Torsional levels of cyclopropanecarbonyl bromide

Let φ be the O–C–C–H dihedral angle of cyclopropanecarbonyl bromide (SMILES O=C(Br)C1CC1). In cm⁻¹, on 2π-periodic functions,

H = −(d/dφ)F(d/dφ) + V, F = 0.597 + 0.039 cos φ + 0.047 cos 2φ,
V = 1060 + 267 cos φ − 997 cos 2φ − 214 cos 3φ + cos 4φ + 11 cos 5φ.

V was fitted to MP2/def2-TZVP energies along a relaxed scan (rms error 5 cm⁻¹), and F to the inverse reduced moment of inertia; the rounded numbers define H. Let E₀ < E₁ < … be the levels whose states are even in φ. Bound the ground level E₀ and the spacings above it, and find what they prove about the shape of cyclopropanecarbonyl bromide. All claims are about this model, not about experiment.

Bounds, including derived ones, the tabulated min U and any figure marked "at least", are rounded outwards (lower ones down, upper ones up). Percentages come from the printed numbers.

Between 0° and 180°, V peaks at 78° (2162.3). The well at 0° has V = 128.000 and V″ = 5356.00, so its harmonic quantum is √(2·0.683000·5356.00) = 85.535 and its harmonic ground level 170.768. The well at 180° has V = 0.000 and V″ = 2588.00, so its harmonic quantum is √(2·0.605000·2588.00) = 55.960 and its harmonic ground level 27.980.

For any S(φ), Barta's inequality with exp S gives E₀ ≥ min U, where U = V − (FS′)′ − FS′². A cosine series S makes U a polynomial in cos φ, whose minimum is checked by Sturm's theorem.

S = −45.96 cos φ gives U ≈ 454.2918 + 220.0468 cos φ − 417.9040 cos 2φ − 196.6450 cos 3φ + 25.8198 cos 4φ + 11.0000 cos 5φ, with the minima 97 at 0° and 27.7604 at 174°.

S = −56.963 cos φ − 2.737 cos 2φ gives a U with the minima 27.8738 at 31° and 27.8317 at 174°.

S = −57.20342 cos φ − 2.500014 cos 2φ + 0.1309 cos 3φ gives a U with the minima 57 at 28°, 27.845302 at 170° and 27.845285 at 180°.

cosines in S | best min U found | distance to the upper bound 27.846171, relative to the zero-point energy 27.8 | time
1 | 27.760 | 0.31% | 80 ms
2 | 27.831 | 0.055% | 100 ms
3 | 27.84528 | 0.0032% | 200 ms

Excited levels need another argument. Keep cos mφ for m ≤ M. Within the omitted waves H ≥ 0.545m², and only the first 5 of them couple back, so a finite matrix bounds every level from below. That floor passes E₂ only from m ≈ √(170.5/0.545) = 17.7. The upper ends are Ritz values, and the results after this table use M = 40.

M | E₀ | E₂ | time
8 | [−226, 44] | [57, 338] | 10 ms
16 | [−112, 29] | [28, 172] | 10 ms
24 | [27.8427, 27.8465] | [139, 171] | 20 ms
32 | [27.846170, 27.846171] | [170.475527, 170.475569] | 30 ms
40 | [27.846170, 27.846171] | [170.475560, 170.475561] | 40 ms

In this table Barta's bound with 3 cosines is passed at M = 32. The lowest harmonic level, 27.980, is too high by at least 0.13.

With E₁ in [138.6174, 138.6175], the spacing E₁ − E₀ is 110.77 to 110.78. The same truncation works in the other sector, where the bounds are subtracted before rounding. Among sin mφ, the lowest level is 55.574 to 55.575 above E₀. E₀ is about 2134.5 below the lowest peak, at 78°.

Which levels belong to the well at 0°? A Ritz vector's residual, over the certified distance to the neighbouring levels, bounds the error in any probability (Davis–Kahan), here by 5×10⁻⁵. The weights from 0° to 78°, with its symmetric images, are:

level | energy | weight
E₀ | [27.846170, 27.846171] | ≤ 0.001
E₁ | [138.6174, 138.6175] | ≤ 0.001
E₂ | [170.475560, 170.475561] | ≥ 0.999

So E₂ is the first of these levels to lie mostly in that range, and it is below the well's rim, 2162.3. That conformer of cyclopropanecarbonyl bromide is 142.62 to 142.63 cm⁻¹ above the ground level. Against the well at 180°, the minima alone would say 128.00, and the harmonic levels 142.79.

Gaps and ratios use the printed bounds unless stated. Intermediate decimals and uncertified values are each rounded from full precision.